Limits on short-range order in an alloy on the triangular lattice

The infinite triangular lattice consists of the integer points (x, y), with metric R² = x² + xy + y². A fraction θ of the sites hold solute atoms (n = 1), and the rest host atoms (n = 0). Each symmetry class of pairs has a mean P = ⟨nᵢnⱼ⟩ and a Warren–Cowley parameter α = (P − θ²)/(θ − θ²).

class | R² | example | pairs per site
1 | 1 | (0,0) to (1,0) | 3
4 | 7 | (0,0) to (2,1) | 6

Bound α₄ from both sides, over all arrangements with (θ, α₁) = (1/2, −0.25), (2/5, 0.8), (1/5, 0.5), (2/5, −0.3), (1/3, −0.4) or (1/3, −0.05).

An inequality that holds in every state of a small cluster can be averaged over all the cluster's symmetry images. That makes it a linear constraint on the moments (θ, P₁, P₄) in any configuration, periodic or not. Below, a, b, c, … are the values on a cluster's sites, in order, and brackets give the classes of their pairs. Coexisting domains of periodic structures attain any weighted mean of their moments.

For (1/2, −0.25), P = (1 + α)/4.
On the equilateral triangle a (0,0), b (1,0), c (0,1) [all pairs in class 1], the integer N = a+b+c has ⟨N⟩ = 3θ and ⟨N²⟩ = 3θ + 6P₁, so (N−1)(N−2) ≥ 0 gives L₁ = 1 − 3θ + 3P₁ ≥ 0.
P₁ = (3θ + L₁ − 1)/3 ≥ 1/6, so α₁ ≥ −1/3. Let I be solute atoms only where y ≡ 0 mod 2 (2-site cell), with moments (1/2, 1/6, 1/6). Pure I attains it.
On (0,0), (1,0) [in class 1], L₂ = ⟨b(1−a)⟩ = θ − P₁ ≥ 0.
P₁ = θ − L₂ ≤ 1/2, so α₁ ≤ 1. Let II be the pure host, with moments (0, 0, 0). Let III be the pure solute, with moments (1, 1, 1). The mixture (1/2) II + (1/2) III attains it.

Now fix α₁ = −0.25, so that P₁ = 3/16.
On the equilateral triangle a (3,0), b (0,1), c (1,3) [all pairs in class 4], (a+b+c−1)(a+b+c−2) ≥ 0 gives L₃ = 1 − 3θ + 3P₄ ≥ 0.
P₄ = (3θ + L₃ − 1)/3 ≥ 1/6, so α₄ ≥ −1/3. Let IV be solute atoms only where y ≡ 0, 1, 2 mod 6 (6-site cell), with moments (1/2, 7/18, 1/6). The mixture (29/32) I + (3/32) IV attains it.
On (0,0), (2,1), (1,2) [bc in class 1; ab, ac in 4], (b+c−a)(b+c−a−1) ≥ 0 gives L₄ = θ + P₁ − 2P₄ ≥ 0.
P₄ = (θ + P₁ − L₄)/2 ≤ 11/32, so α₄ ≤ 3/8. Let V be solute atoms only where x − y ≡ 0, 1 mod 4 (4-site cell), with moments (1/2, 1/6, 1/3). The mixture (1/32) II + (15/16) V + (1/32) III attains it. These bounds on α₄ span 35% of a lone pair's range, −1 to 1.

For (2/5, 0.8), P = (4 + 6α)/25, so P₁ = 44/125.
On the parallelogram a (1,1), b (0,1), c (0,0), d (−1,0) [ab, bc, cd in 1; da in 4], one of a = b, b = c, c = d, d ≠ a must fail. Their failure rates obey 3(2θ − 2P₁) + (1 − 2θ + 2P₄) ≥ 1, or L₅ = 2θ − 3P₁ + P₄ ≥ 0.
P₄ = 3P₁ + L₅ − 2θ ≥ 32/125, so α₄ ≥ 2/5. The mixture (48/125) II + (54/125) IV + (23/125) III attains it.
P₄ = (θ + P₁ − L₄)/2 ≤ 47/125, so α₄ ≤ 9/10. The mixture (66/125) II + (18/125) V + (41/125) III attains it. These bounds on α₄ span 30% of a lone pair's range, −2/3 to 1. They rule out α₄ = 0.

For (1/5, 0.5), P = (1 + 4α)/25, so P₁ = 3/25.
On a (0,−1), b (1,−1), c (0,0), d (1,0), e (2,0), f (0,1), g (1,1), k (2,1), l (−1,2), add these lines, whose means follow the arrows:
  8(d + f) + 4(c + g) → 24θ
  −3(cd + dg) − 4(ac + bd + cf + de + df + fg + gk) − 8fl → −42P₁
  4(ae + al + bk + bl + el + kl) + ag + ck → 26P₄
  2cg − (ad + dk) → 0, in a further class 2, with R² = 3
Over 2⁹ states the least sum is 0, so L₆ = 12θ − 21P₁ + 13P₄ ≥ 0.
P₄ = (21P₁ + L₆ − 12θ)/13 ≥ 3/325, so α₄ ≥ −5/26. Let VI be solute atoms only at (0,−1), (1,−1), (−1,0), (0,0), (1,0), (−1,1), (0,1), with periods (5,0), (0,5) (25-site 5×5 cell), with moments (7/25, 4/25, 0). The mixture (107/325) II + (8/13) VI + (18/325) IV attains it.
P₄ = (θ + P₁ − L₄)/2 ≤ 4/25, so α₄ ≤ 3/4. The mixture (17/25) II + (6/25) V + (2/25) III attains it. These bounds on α₄ span 75% of a lone pair's range, −1/4 to 1.

For (2/5, −0.3), P = (4 + 6α)/25, so P₁ = 11/125.
P₄ = (3θ + L₃ − 1)/3 ≥ 1/15, so α₄ ≥ −7/18. Let VII be solute atoms only where x − y ≡ 0 mod 3 (3-site √3×√3 cell), with moments (1/3, 0, 0). Let VIII be solute atoms only where y ≡ 0, 1 mod 5 (5-site cell), with moments (2/5, 4/15, 1/15). The mixture (67/125) VII + (8/75) VIII + (134/375) I attains it.
On a cluster of 19 sites, optimized weights (not listed), checked on all 2¹⁹ states, give L₇ = 6 − 5θ + 69P₁ − 45P₄ ≥ 0.
P₄ = (6 − 5θ + 69P₁ − L₇)/45 ≤ 1259/5625, so α₄ ≤ 359/1350. Let IX be solute atoms only where 2x − y ≡ 0, 1, 5, 8 mod 12 (12-site cell), with moments (1/3, 1/18, 13/72). Let X be solute atoms only at (0,0), (3,0), (1,1), (1,2), (3,2), (2,3), with periods (4,0), (0,4) (16-site 4×4 cell), with moments (3/8, 1/16, 3/16). The mixture (21/125) IX + (72/125) X + (32/125) V only reaches 191/720. These bounds on α₄ span 39% of a lone pair's range, −2/3 to 1.

For (1/3, −0.4), P = (1 + 2α)/9, so P₁ = 1/45.
On a cluster of 19 sites, optimized weights (not listed), checked on all 2¹⁹ states, give L₈ = 4 − 12θ − 3P₁ + 26P₄ ≥ 0.
P₄ = (12θ + 3P₁ + L₈ − 4)/26 ≥ 1/390, so α₄ ≥ −127/260. Let XI be solute atoms only where 4x − y ≡ 0, 1, 2, 5, 6, 17, 18 mod 21 (21-site √21×√21 cell), with moments (1/3, 4/21, 1/42). The mixture (53/60) VII + (7/60) XI only reaches −39/80.
On a (1,−1), b (2,−1), c (0,0), d (1,0), e (2,0), f (0,1), g (1,1), k (2,1), l (0,2), m (1,2), add:
  −(e + f) − 2(d + g) → −6θ
  2(ad + dg + gm) + ab + ac + bd + be + cd + cf + de + df + eg + ek + fg + fl + gk + gl + km + lm → 22P₁
  −(ak + al + bl + bm + ck + cm) → −6P₄
Over 2¹⁰ states the least sum is −2, so L₉ = 1 − 3θ + 11P₁ − 3P₄ ≥ 0.
P₄ = (1 − 3θ + 11P₁ − L₉)/3 ≤ 11/135, so α₄ ≤ −2/15. Let XII be solute atoms only where x − y ≡ 0 mod 4 (4-site cell), with moments (1/4, 0, 1/12). The mixture (8/45) XII + (7/15) VII + (16/45) X attains it. These bounds on α₄ span 24% of a lone pair's range, −1/2 to 1. They rule out α₄ = 0.

For (1/3, −0.05), P = (1 + 2α)/9, so P₁ = 1/10.
P₄ = (12θ + 3P₁ + L₈ − 4)/26 ≥ 3/260, so α₄ ≥ −233/520. The mixture (19/40) VII + (21/40) XI only reaches −71/160.
P₄ = (θ + P₁ − L₄)/2 ≤ 13/60, so α₄ ≤ 19/40. Let XIII be solute atoms only where 2x − y ≡ 0 mod 7 (7-site √7×√7 cell), with moments (1/7, 0, 1/14). The mixture (1/6) II + (7/30) XIII + (3/5) V attains it. These bounds on α₄ span 62% of a lone pair's range, −1/2 to 1.

The searches whose results were kept took 3 s.